Conserved strings in an Ising–XXZ model on a star with five arms

Each site has a spin ½ with Pauli matrices X, Y, Z, and a string is a product of these. Find the lowest eigenvalue E₀, and the next, of
  (a) H = −3Z₁Z₂ − 3Z₁Z₃ − 3Z₁Z₄ − 3Z₁Z₅ − 3Z₁Z₆ + 2X₁X₃ + 2Y₁Y₃
  (b) H = Z₁Z₂ + Z₁Z₃ + Z₁Z₄ + Z₁Z₅ + Z₁Z₆ + X₁X₅ + Y₁Y₅
  (c) H = −2Z₁Z₂ − 2Z₁Z₃ − 2Z₁Z₄ − 2Z₁Z₅ − 2Z₁Z₆ + X₁X₃ + Y₁Y₃

Lower bounds are rounded down. Percentages come from the rounded numbers as printed.

(a) A sum Σ aP of mutually anticommuting strings squares to Σ a², so it is at least −√(Σ a²). Splitting the terms into such groups,
  2X₁X₃ − 3Z₁Z₄ ≥ −√(4 + 9) = −√13
  2Y₁Y₃ − 3Z₁Z₅ ≥ −√(4 + 9) = −√13
  −3Z₁Z₂ − 3Z₁Z₃ − 3Z₁Z₆ ≥ −9 (term by term)
and E₀ ≥ −9 − 2√13 ≥ −16.2112.

The independent strings q₁ = Z₁Z₃, q₂ = Z₂Z₄, q₃ = Z₂Z₅ and q₄ = Z₂Z₆ commute with each other and with every term, so each can be set to ±1. Since Z₁Z₄ = q₂·Z₁Z₂, Z₁Z₅ = q₃·Z₁Z₂, Z₁Z₆ = q₄·Z₁Z₂, Y₁Y₃ = −q₁·X₁X₃, Z₁Z₃ = q₁,
  H = −3q₁ + (−3 − 3q₂ − 3q₃ − 3q₄)Z₁Z₂ + (2 − 2q₁)X₁X₃.
Here Z₁Z₂ and X₁X₃ anticommute. In a sector their sum is traceless, and gives a square root with either sign.

Each row is a sector. Its lowest level is the constant, if any, minus the length of each vector of coefficients.
q₁ q₂ q₃ q₄ | constant | coefficients of Z₁Z₂, X₁X₃ | lowest level
+ + + + | −3 | (−12, 0) | −15
+ + + − | −3 | (−6, 0) | −9
+ + − + | −3 | (−6, 0) | −9
+ + − − | −3 | (0, 0) | −3
+ − + + | −3 | (−6, 0) | −9
+ − + − | −3 | (0, 0) | −3
+ − − + | −3 | (0, 0) | −3
+ − − − | −3 | (6, 0) | −9
− + + + | 3 | (−12, 4) | 3 − 4√10 ≈ −9.649
− + + − | 3 | (−6, 4) | 3 − 2√13 ≈ −4.211
− + − + | 3 | (−6, 4) | 3 − 2√13 ≈ −4.211
− + − − | 3 | (0, 4) | −1
− − + + | 3 | (−6, 4) | 3 − 2√13 ≈ −4.211
− − + − | 3 | (0, 4) | −1
− − − + | 3 | (0, 4) | −1
− − − − | 3 | (6, 4) | 3 − 2√13 ≈ −4.211

Each choice of the q's and of the roots' signs holds two states. So E₀ = −15, with two states. The next level is 3 − 4√10, and the gap is 18 − 4√10 ≈ 5.3509. The first bound was 8.1% too low.

(b) Grouping the terms,
  Z₁Z₄ + X₁X₅ ≥ −√(1 + 1) = −√2
  Y₁Y₅ + Z₁Z₆ ≥ −√(1 + 1) = −√2
  Z₁Z₂ + Z₁Z₃ + Z₁Z₅ ≥ −3 (term by term)
and E₀ ≥ −3 − 2√2 ≥ −5.8285.

The independent strings q₁ = Z₂Z₃, q₂ = Z₂Z₄, q₃ = Z₁Z₅ and q₄ = Z₂Z₆ commute with each other and with every term, so each can be set to ±1. Since Z₁Z₃ = q₁·Z₁Z₂, Z₁Z₄ = q₂·Z₁Z₂, Z₁Z₆ = q₄·Z₁Z₂, Y₁Y₅ = −q₃·X₁X₅, Z₁Z₅ = q₃,
  H = q₃ + (1 + q₁ + q₂ + q₄)Z₁Z₂ + (1 − q₃)X₁X₅.
Here Z₁Z₂ and X₁X₅ anticommute. In a sector their sum is traceless, and gives a square root with either sign.

q₁ q₂ q₃ q₄ | constant | coefficients of Z₁Z₂, X₁X₅ | lowest level
+ + + + | 1 | (4, 0) | −3
+ + + − | 1 | (2, 0) | −1
+ + − + | −1 | (4, 2) | −1 − 2√5 ≈ −5.472
+ + − − | −1 | (2, 2) | −1 − 2√2 ≈ −3.828
+ − + + | 1 | (2, 0) | −1
+ − + − | 1 | (0, 0) | 1
+ − − + | −1 | (2, 2) | −1 − 2√2 ≈ −3.828
+ − − − | −1 | (0, 2) | −3
− + + + | 1 | (2, 0) | −1
− + + − | 1 | (0, 0) | 1
− + − + | −1 | (2, 2) | −1 − 2√2 ≈ −3.828
− + − − | −1 | (0, 2) | −3
− − + + | 1 | (0, 0) | 1
− − + − | 1 | (−2, 0) | −1
− − − + | −1 | (0, 2) | −3
− − − − | −1 | (−2, 2) | −1 − 2√2 ≈ −3.828

Each choice of the q's and of the roots' signs holds two states. So E₀ = −1 − 2√5 ≈ −5.4721, with two states. The next level is −1 − 2√2, and the gap is −2√2 + 2√5 ≈ 1.6437. The first bound was 6.5% too low.

(c) Grouping the terms,
  X₁X₃ − 2Z₁Z₄ ≥ −√(1 + 4) = −√5
  Y₁Y₃ − 2Z₁Z₅ ≥ −√(1 + 4) = −√5
  −2Z₁Z₂ − 2Z₁Z₃ − 2Z₁Z₆ ≥ −6 (term by term)
and E₀ ≥ −6 − 2√5 ≥ −10.4722.

The independent strings q₁ = Z₁Z₃, q₂ = Z₂Z₄, q₃ = Z₂Z₅ and q₄ = Z₂Z₆ commute with each other and with every term, so each can be set to ±1. Since Z₁Z₄ = q₂·Z₁Z₂, Z₁Z₅ = q₃·Z₁Z₂, Z₁Z₆ = q₄·Z₁Z₂, Y₁Y₃ = −q₁·X₁X₃, Z₁Z₃ = q₁,
  H = −2q₁ + (−2 − 2q₂ − 2q₃ − 2q₄)Z₁Z₂ + (1 − q₁)X₁X₃.
Here Z₁Z₂ and X₁X₃ anticommute. In a sector their sum is traceless, and gives a square root with either sign.

q₁ q₂ q₃ q₄ | constant | coefficients of Z₁Z₂, X₁X₃ | lowest level
+ + + + | −2 | (−8, 0) | −10
+ + + − | −2 | (−4, 0) | −6
+ + − + | −2 | (−4, 0) | −6
+ + − − | −2 | (0, 0) | −2
+ − + + | −2 | (−4, 0) | −6
+ − + − | −2 | (0, 0) | −2
+ − − + | −2 | (0, 0) | −2
+ − − − | −2 | (4, 0) | −6
− + + + | 2 | (−8, 2) | 2 − 2√17 ≈ −6.246
− + + − | 2 | (−4, 2) | 2 − 2√5 ≈ −2.472
− + − + | 2 | (−4, 2) | 2 − 2√5 ≈ −2.472
− + − − | 2 | (0, 2) | 0
− − + + | 2 | (−4, 2) | 2 − 2√5 ≈ −2.472
− − + − | 2 | (0, 2) | 0
− − − + | 2 | (0, 2) | 0
− − − − | 2 | (4, 2) | 2 − 2√5 ≈ −2.472

Each choice of the q's and of the roots' signs holds two states. So E₀ = −10, with two states. The next level is 2 − 2√17, and the gap is 12 − 2√17 ≈ 3.7538. The first bound was 4.7% too low.